Gap of a valence-bond solid of spins 3/2, 1 and 2

An infinite chain repeats the sites A, B, C, D, E, of spins 3/2, 1, 3/2, 2, 2. H = Σhᵢ has P(5/2) on AB, 3P(5/2) on BC, 2P(5/2) + P(7/2) on CD, P(3) + 2P(4) on DE and P(5/2) + P(7/2) on EA, where P(J) projects two neighbours on total spin J. Bound the bulk gap Δ.

All bounds are rounded outwards (lower ones down, upper ones up). The percentage width comes from the printed bounds, as does the percentage after “at least”, which is rounded down.

The ground state Ω has n = 1, 1, 2, 2, 2 spin-½ singlets on AB, BC, CD, DE, EA, which caps J at 3/2, 3/2, 3/2, 2, 3/2, and is unique by the AKLT argument. With x = Sᵢ·Sᵢ₊₁:
AB: J = 1/2, 3/2, 5/2 has x = −5/2, −1, 3/2, so h = (2x + 5)(x + 1)/20
BC: J = 1/2, 3/2, 5/2 has x = −5/2, −1, 3/2, so h = 3(2x + 5)(x + 1)/20
CD: J = 1/2, 3/2, 5/2, 7/2 has x = −9/2, −3, −1/2, 3, so h = −(2x + 9)(x + 3)(16x − 55)/630
DE: J = 0, 1, 2, 3, 4 has x = −6, −5, −3, 0, 4, so h = −(x + 6)(x + 5)(x + 3)(5x − 28)/2520
EA: J = 1/2, 3/2, 5/2, 7/2 has x = −9/2, −3, −1/2, 3, so h = −(2x + 9)(x + 3)(x − 4)/90

Upper bounds. The single mode ΣuᵢSᵢᶻΩ is orthogonal to Ω. Sᵢᶻ raises a bond's total spin J by at most 1, so the bond costs K|uᵢ − uᵢ₊₁|², with K the product of the top J's probability, the mean squared matrix element and the first penalty. Correlations are ⟨SᵢᶻSⱼᶻ⟩ = (Sᵢ+1)(Sⱼ+1)/3 times −n/(n+2) for each bond between.
bond | J: probability | squared element | K | −n/(n+2)
AB | 1/2: 4/9, 3/2: 5/9 | 3/2 → 5/2: 3/10 | 1/6 | −1/3
BC | 1/2: 4/9, 3/2: 5/9 | 3/2 → 5/2: 3/10 | 1/2 | −1/3
CD | 1/2: 1/2, 3/2: 1/2 | 3/2 → 5/2: 7/10 | 7/10 | −1/2
DE | 0: 1/5, 1: 9/20, 2: 7/20 | 2 → 3: 4/5 | 7/25 | −1/2
EA | 1/2: 1/2, 3/2: 1/2 | 3/2 → 5/2: 7/10 | 7/20 | −1/2
For uᵢ = (−1)ⁱ a cell has energy 599/75 and squared norm 5264/213, so Δ ≤ 0.324. Multiplying uᵢ by 2, 3, −2, 4, 4 on A, B, C, D, E changes these to 2849/75 and 11022/71, so Δ ≤ 0.245. Optimizing a plane wave that alters Ω's matrix-product tensors on 1, 2, 3 sites (21, 79, 273 parameters, 0.4 s) gives Δ ≤ 0.245, 0.214, 0.211 at a phase per cell of π. On 2 sites, waves with Sᶻ = 0, 1, 2 give 0.214, 0.214, 0.619.

On three sites the penalized spins of the two bonds overlap by 6j symbols. The lowest sectors of h₁ + h₂ with several states in which both bonds can be penalized:
sites | total spin | bond spins | overlaps | least nonzero level
ABC | 1 | 5/2 × 5/2 | [[1/10]] | 100E² − 400E + 297 = 0, E = (20 − √103)/10
ABC | 2 | 5/2 × 5/2 | [[3/10]] | 100E² − 400E + 273 = 0, E = (20 − √127)/10
ABC | 3 | 5/2 × 5/2 | [[3/5]] | 25E² − 100E + 48 = 0, E = (10 − 2√13)/5
BCD | 3/2 | 5/2 × 5/2 | [[3/10]] | 50E² − 250E + 273 = 0, E = (25 − √79)/10
BCD | 5/2 | 5/2 × 5/2,7/2 | [[6√14/35,1/√35]] | 175E³ − 1050E² + 1478E − 588 = 0, E = 0.7324
BCD | 7/2 | 5/2 × 5/2,7/2 | [[3√105/35,2√70/35]] | 35E² − 210E + 199 = 0, E = 1.179
CDE | 3/2 | 5/2,7/2 × 3 | [[3√21/35], [√7/35]] | 175E³ − 700E² + 820E − 294 = 0, E = 0.7346
CDE | 5/2 | 5/2,7/2 × 3,4 | [[13√14/70,3√30/70], [3√42/70,√10/70]] | 12250E⁴ − 73500E³ + 143725E² − 102180E + 18816 = 0, E = 0.2783
CDE | 7/2 | 5/2,7/2 × 3,4 | [[2√105/35,4/7], [√70/14,√6/14]] | 490E³ − 2940E² + 5189E − 2802 = 0, E = 1.099
DEA | 3/2 | 3 × 5/2,7/2 | [[3√21/35,√7/35]] | 3/5
DEA | 5/2 | 3,4 × 5/2,7/2 | [[13√14/70,3√42/70], [3√30/70,√10/70]] | 875E⁴ − 4375E³ + 7285E² − 4455E + 672 = 0, E = 0.2200
DEA | 7/2 | 3,4 × 5/2,7/2 | [[2√105/35,√70/14], [4/7,√6/14]] | 70E³ − 350E² + 531E − 243 = 0, E = 0.8682
EAB | 3/2 | 5/2 × 5/2 | [[3/10]] | 7/10
EAB | 5/2 | 5/2,7/2 × 5/2 | [[6√14/35], [1/√35]] | (E − 1)(25E² − 50E + 14) = 0, E = (5 − √11)/5
EAB | 7/2 | 5/2,7/2 × 5/2 | [[3√105/35], [2√70/35]] | 1
Over all sectors, listed or not, the nonzero levels are at least 0.5577 on ABC; 0.7323 on BCD; 0.2783 on CDE; 0.2199 on DEA; 0.3366 on EAB. As H² ≥ Σ(hᵢ + hᵢ₊₁)² − Σhᵢ², and h² is at most its largest weight times h, H² ≥ γH holds with γ, set by BC, equal to 0.5577 + 0.7323 − 3, which is not positive.

Lower bounds. Let εₘ be the least nonzero level of m consecutive terms with open ends. Terms more than 1 apart commute, so their products are ≥ 0, and ‖h‖ ≤ 3. Squaring the block and adding its translates, as Knabe did, then gives Δ ≥ (mεₘ − 3)/(m − 1), which no length below makes positive. More flexibly, a semidefinite program makes Σᵢⱼhᵢhⱼ/(m − |i − j|) − γΣhᵢ/m + Y⊗1 − 1⊗Y ≥ 0 on the block, where Y acts on the excited states of m − 1 terms, within each total spin. Over all translates Y cancels and only distant products are missing, so H² ≥ γH and Δ ≥ γ.
m | largest matrix | εₘ ≥ | its total spin and sites | unknowns in Y | γ | seconds
2 | 4 | 0.2199 | 5/2, DEA | 8 | fails (≈ −0.55) | 0.07
3 | 13 | 0.2228 | 1, CDEA | 92 | 0.109 | 0.4
4 | 36 | 0.2121 | 2, CDEAB | 1012 | 0.193 | 2
5 | 147 | 0.2144 | 1/2, CDEABC | – | not run | 0.3

What mattered at m = 4. Each version of that inequality is limited by a worst block state (uncertified), whose products at distance 0, 1, … add up to about the best γ, in units of its energy. With Y = 0 it has 5, 20, 52, 23% of its energy on successive terms, whereas Y forces equal shares, on average over where the block starts.
version | % of its energy in the leading parts of h | products by distance | γ
Y = 0 | DE(3): 51, EA(5/2): 22, CD(5/2): 19, BC(5/2): 5, the rest: 3 | 1.304, −1.513, 0.170, 0.006 | none
no products beyond distance 1 | DE(3): 35, EA(5/2): 22, CD(5/2): 18, AB(5/2): 13, the rest: 12 | 1.324, −1.403 | none
full | DE(3): 41, EA(5/2): 30, AB(5/2): 13, CD(5/2): 11, the rest: 5 | 1.175, −1.108, 0.120, 0.006 | 0.193

So 0.193 ≤ Δ ≤ 0.211, a width of 8.5% of the upper bound. The bound from the best explicit u above is too high by at least 16%.